3-state Potts model on the hexagonal diamond lattice, with J₁, J₁′, J₂, J₂′ and J₃

The infinite hexagonal diamond lattice has sites (1,0,−1), (0,0,0), (0,0,3), (1,0,4), repeated with periods (1,1,0), (−1,2,0) and (0,0,8), with metric R² = 8x² + 8xy + 8y² + z². Each site has one of 3 colours s, and H = Σ J δ(sᵢ, sⱼ), counting each pair once, with couplings labelled by symmetry class.

class | R² | example | pairs per site
1 | 9 | (1,0,−1) to (0,0,0), Δz = ±1 | 3/2
1′ | 9 | (0,0,0) to (0,0,3), Δz = ±3 | 1/2
2 | 24 | (0,0,0) to (1,1,0), Δz = 0 | 3
2′ | 24 | (0,0,0) to (1,0,4), Δz = ±4 | 3
3 | 25 | (0,0,−5) to (0,0,0) | 1/2

Bound the ground-state energy per site, E₀, for (J₁, J₁′, J₂, J₂′, J₃) = (4, −2, 2, −3, −1), (−3, −3, 1, 2, 1) and (4, 2, 2, 2, 1).

With spatial averages P = ⟨δ(sᵢ, sⱼ)⟩, the energy per site is E = (3/2)J₁P₁ + (1/2)J₁′P₁′ + 3J₂P₂ + 3J₂′P₂′ + (1/2)J₃P₃. An inequality that holds in every state of a small cluster can be averaged over all the cluster's symmetry images. That makes it a linear constraint on these moments in any configuration, periodic or not. Below, a, b, c, … are the values on a cluster's sites, in order, and brackets give the classes of their pairs. Each step adds a constraint that the last optimum violates, and minimizes E again. The steps were picked from a wider search, with the final certificate known.

For (4, −2, 2, −3, −1), E = 6P₁ − P₁′ + 6P₂ − 9P₂′ − (1/2)P₃. Term by term, E ≥ −21/2 at the moments (P₁, P₁′, P₂, P₂′, P₃) = (0, 1, 0, 1, 1).
On the equilateral triangle a (1,0,−4), b (0,0,0), c (1,1,0) [bc in class 2; ab, ac in 2′], weights −1, 1, 1 give ⟨Σ N²⟩ = 3 + 2P₂ − 4P₂′ ≥ 1, or L₁ = 1 + P₂ − 2P₂′ ≥ 0. Here N is the total weight of the sites of one colour, and 3 integers with a given sum have the least Σ N² when as equal as possible. It was −1 at the last optimum; now linear programming gives E ≥ −6 at (0, 1, 0, 1/2, 1).
On the triangle a (1,0,−1), b (0,0,0), c (0,0,3) [ab in 1; bc in 1′; ac in 2′], weights 1, 1, −1 give ⟨Σ N²⟩ = 3 + 2P₁ − 2P₁′ − 2P₂′ ≥ 1, or L₂ = 1 + P₁ − P₁′ − P₂′ ≥ 0. It was −1/2; now E ≥ −11/2 at (0, 1/2, 0, 1/2, 1).
On (1,0,−1), (0,0,0), (1,0,4) [ab in 1; bc in 2′; ac in 3], weights 1, 1, −1 give ⟨Σ N²⟩ = 3 + 2P₁ − 2P₂′ − 2P₃ ≥ 1, or L₃ = 1 + P₁ − P₂′ − P₃ ≥ 0. It was −1/2; now E ≥ −21/4 at (0, 1/2, 0, 1/2, 1/2).
On the regular tetrahedron a (2,−1,0), b (0,0,0), c (1,1,0), d (1,0,4) [ab, ac, bc in 2; ad, bd, cd in 2′], weights 1, 1, 1, −1 give ⟨Σ N²⟩ = 4 + 6P₂ − 6P₂′ ≥ 1+1, or L₄ = 1 + 3P₂ − 3P₂′ ≥ 0. It was −1/2; now E ≥ −9/2 at (0, 1/3, 1/3, 2/3, 1/3).
On the tetrahedron a (0,−1,−1), b (1,0,−1), c (0,0,0), d (0,0,3) [ac, bc in 1; cd in 1′; ab in 2; ad, bd in 2′], weights 1, 1, 1, −1 give ⟨Σ N²⟩ = 4 + 4P₁ − 2P₁′ + 2P₂ − 4P₂′ ≥ 1+1, or L₅ = 1 + 2P₁ − P₁′ + P₂ − 2P₂′ ≥ 0. It was −1/3; now E ≥ −25/6 at (0, 0, 1/3, 2/3, 1/3).
On the tetrahedron a (1,0,−1), b (0,0,0), c (1,1,0), d (1,0,4) [ab, ac in 1; bc in 2; bd, cd in 2′; ad in 3], weights 1, 1, 1, −1 give ⟨Σ N²⟩ = 4 + 4P₁ + 2P₂ − 4P₂′ − 2P₃ ≥ 1+1, or L₆ = 1 + 2P₁ + P₂ − 2P₂′ − P₃ ≥ 0. It was −1/3; now E ≥ −4 at (0, 0, 1/3, 2/3, 0).
The certificate is E + 4 = (3/2)L₁ + L₄ + L₅ + (1/2)L₆ + 3P₁, in which no term is negative. From above, a search of periodic cells suggests colour 1 where x + y + 3z ≡ 0, 1 mod 6; colour 2 for 4, 5; otherwise colour 3 (24-site cell). Per cell 0 of 36, 0 of 12, 24 of 72, 48 of 72 and 0 of 12 pairs are alike, which matches the optimum, so E₀ = −4.
Relative to the ordering energy (a uniformly random configuration’s energy minus this one’s), 1/2 + 4 = 9/2, the gap went 144%, 44%, 33%, 28%, 11%, 3.7%, 0, and dropping one constraint reopens it to 11% (L₄), 7.4% (L₅) or 3.7% (L₆). Dropping just L₁ costs nothing. For general couplings the multipliers are (J₁′ − 6J₂ − 6J₂′ + J₃)/2 on L₁, 2J₂ + J₂′ on L₄, −J₁′/2 on L₅, −J₃/2 on L₆ and (3J₁ + 2J₁′ + 2J₃)/2 on P₁. Varying J₁′ alone, the proof holds for −5 ≤ J₁′ ≤ 0.

For (−3, −3, 1, 2, 1), E = −(9/2)P₁ − (3/2)P₁′ + 3P₂ + 6P₂′ + (1/2)P₃. With L₁ to L₆, E ≥ −6 at (1, 1, 0, 0, 0).
On (1,0,−1), (0,0,0), (1,1,0) [ab, ac in 1; bc in 2], weights −1, 1, 1 give ⟨Σ N²⟩ = 3 − 4P₁ + 2P₂ ≥ 1, or L₇ = 1 − 2P₁ + P₂ ≥ 0. It was −1; now E ≥ −15/4 at (1/2, 1, 0, 0, 0).
On the sites of L₂, weights 1, −1, 1 give ⟨Σ N²⟩ = 3 − 2P₁ − 2P₁′ + 2P₂′ ≥ 1, or L₈ = 1 − P₁ − P₁′ + P₂′ ≥ 0. It was −1/2; now E ≥ −3 at (1/2, 1/2, 0, 0, 0).
On the sites of L₅, weights 1, 1, −1, 1 give ⟨Σ N²⟩ = 4 − 4P₁ − 2P₁′ + 2P₂ + 4P₂′ ≥ 1+1, or L₉ = 1 − 2P₁ − P₁′ + P₂ + 2P₂′ ≥ 0. It was −1/2; now E ≥ −9/4 at (1/2, 0, 0, 0, 0).
On the tetrahedron a (1,0,−1), b (2,−1,0), c (0,0,0), d (1,1,0) [ab, ac, ad in 1; bc, bd, cd in 2], weights −1, 1, 1, 1 give ⟨Σ N²⟩ = 4 − 6P₁ + 6P₂ ≥ 1+1, or L₁₀ = 1 − 3P₁ + 3P₂ ≥ 0. It was −1/2; now E ≥ −2 at (2/3, 0, 1/3, 0, 0).
The certificate is E + 2 = (3/2)L₉ + (1/2)L₁₀ + 3P₂′ + (1/2)P₃. Take colour 1 where 4x + 4y + 3z ≡ 0, 1, 4, 21 mod 24; colour 2 for 13, 16, 17, 20; otherwise colour 3 (24-site cell). Per cell 24 of 36, 0 of 12, 24 of 72, 0 of 72 and 0 of 12 pairs are alike, which matches the optimum, so E₀ = −2.
Relative to the ordering energy, 7/6 + 2 = 19/6, the gap went 126%, 55%, 32%, 7.9%, 0, and dropping one constraint reopens it to 16% (L₉) or 7.9% (L₁₀). The simpler choice of colour 1 where 8x + 8y + z ≡ 0, 7 mod 16; colour 2 for 8, 15; otherwise colour 3 (8-site cell) has moments (5/6, 0, 2/3, 0, 0), so the certificate's nonzero term is L₁₀ = 1/2, and it lies (1/2)·(1/2) = 1/4 above the lower bound.

For (4, 2, 2, 2, 1), E = 6P₁ + P₁′ + 6P₂ + 6P₂′ + (1/2)P₃. With L₁ to L₁₀, E ≥ 0 at (0, 0, 0, 0, 0).
On the sites of L₄, unit weights give ⟨Σ N²⟩ = 4 + 6P₂ + 6P₂′ ≥ 4+1+1, or L₁₁ = −1 + 3P₂ + 3P₂′ ≥ 0. It was −1; now E ≥ 2 at (0, 0, 0, 1/3, 0).
On the sites of L₅, unit weights give ⟨Σ N²⟩ = 4 + 4P₁ + 2P₁′ + 2P₂ + 4P₂′ ≥ 4+1+1, or L₁₂ = −1 + 2P₁ + P₁′ + P₂ + 2P₂′ ≥ 0. It was −1/3; now E ≥ 7/3 at (0, 1/3, 0, 1/3, 0).
On the sites of L₁₀, unit weights give ⟨Σ N²⟩ = 4 + 6P₁ + 6P₂ ≥ 4+1+1, or L₁₃ = −1 + 3P₁ + 3P₂ ≥ 0. It was −1; now E ≥ 8/3 at (0, 2/3, 1/3, 0, 0).
On the sites of L₆, unit weights give ⟨Σ N²⟩ = 4 + 4P₁ + 2P₂ + 4P₂′ + 2P₃ ≥ 4+1+1, or L₁₄ = −1 + 2P₁ + P₂ + 2P₂′ + P₃ ≥ 0. It was −2/3; now E ≥ 3 at (0, 2/3, 1/3, 0, 2/3).
On the centred tetrahedron a (1,0,−4), b (1,0,−1), c (2,−1,0), d (0,0,0), e (1,1,0) [bc, bd, be in 1; ab in 1′; cd, ce, de in 2; ac, ad, ae in 2′], unit weights give ⟨Σ N²⟩ = 5 + 6P₁ + 2P₁′ + 6P₂ + 6P₂′ ≥ 4+4+1, or L₁₅ = −2 + 3P₁ + P₁′ + 3P₂ + 3P₂′ ≥ 0. It was −1/3; now E ≥ 10/3 at (0, 1, 1/3, 0, 2/3).
On a (1,0,−1), b (2,−1,0), c (0,0,0), d (1,1,0), e (1,0,4) [ab, ac, ad in 1; bc, bd, cd in 2; be, ce, de in 2′; ae in 3], unit weights give ⟨Σ N²⟩ = 5 + 6P₁ + 6P₂ + 6P₂′ + 2P₃ ≥ 4+4+1, or L₁₆ = −2 + 3P₁ + 3P₂ + 3P₂′ + P₃ ≥ 0. It was −1/3; now E ≥ 7/2 at (0, 1, 1/3, 0, 1).
The certificate is E − 7/2 = (3/2)L₁₅ + (1/2)L₁₆ + (1/2)(1 − P₁′). Take colour 1 where x − y ≡ 0, 4 mod 9; colour 2 for 3, 7; otherwise colour 3 (12-site cell). Per cell 0 of 18, 6 of 6, 12 of 36, 0 of 36 and 6 of 6 pairs are alike, which matches the optimum, so E₀ = 7/2.
Relative to the ordering energy, 13/2 − 7/2 = 3, the gap went 117%, 50%, 39%, 28%, 17%, 5.6%, 0, and dropping one constraint reopens it to 11% (L₁₅) or 5.6% (L₁₆). For general couplings the multipliers are J₂ − J₂′ on L₁₃, (2J₂′ − J₃)/2 on L₁₅, J₃/2 on L₁₆, (3J₁ − 6J₂)/2 on P₁ and (2J₂′ − J₁′ − J₃)/2 on (1 − P₁′). Varying J₁′ alone, the proof holds for J₁′ ≤ 3. Above 3 the structure is beaten by colour 1 where 8x + 3z ≡ 0, 1, 20, 21 mod 24; colour 2 for 4, 5, 16, 17; otherwise colour 3 (12-site cell), with moments (1/3, 0, 0, 1/3, 0).

The searches whose results were kept took 0.5 s.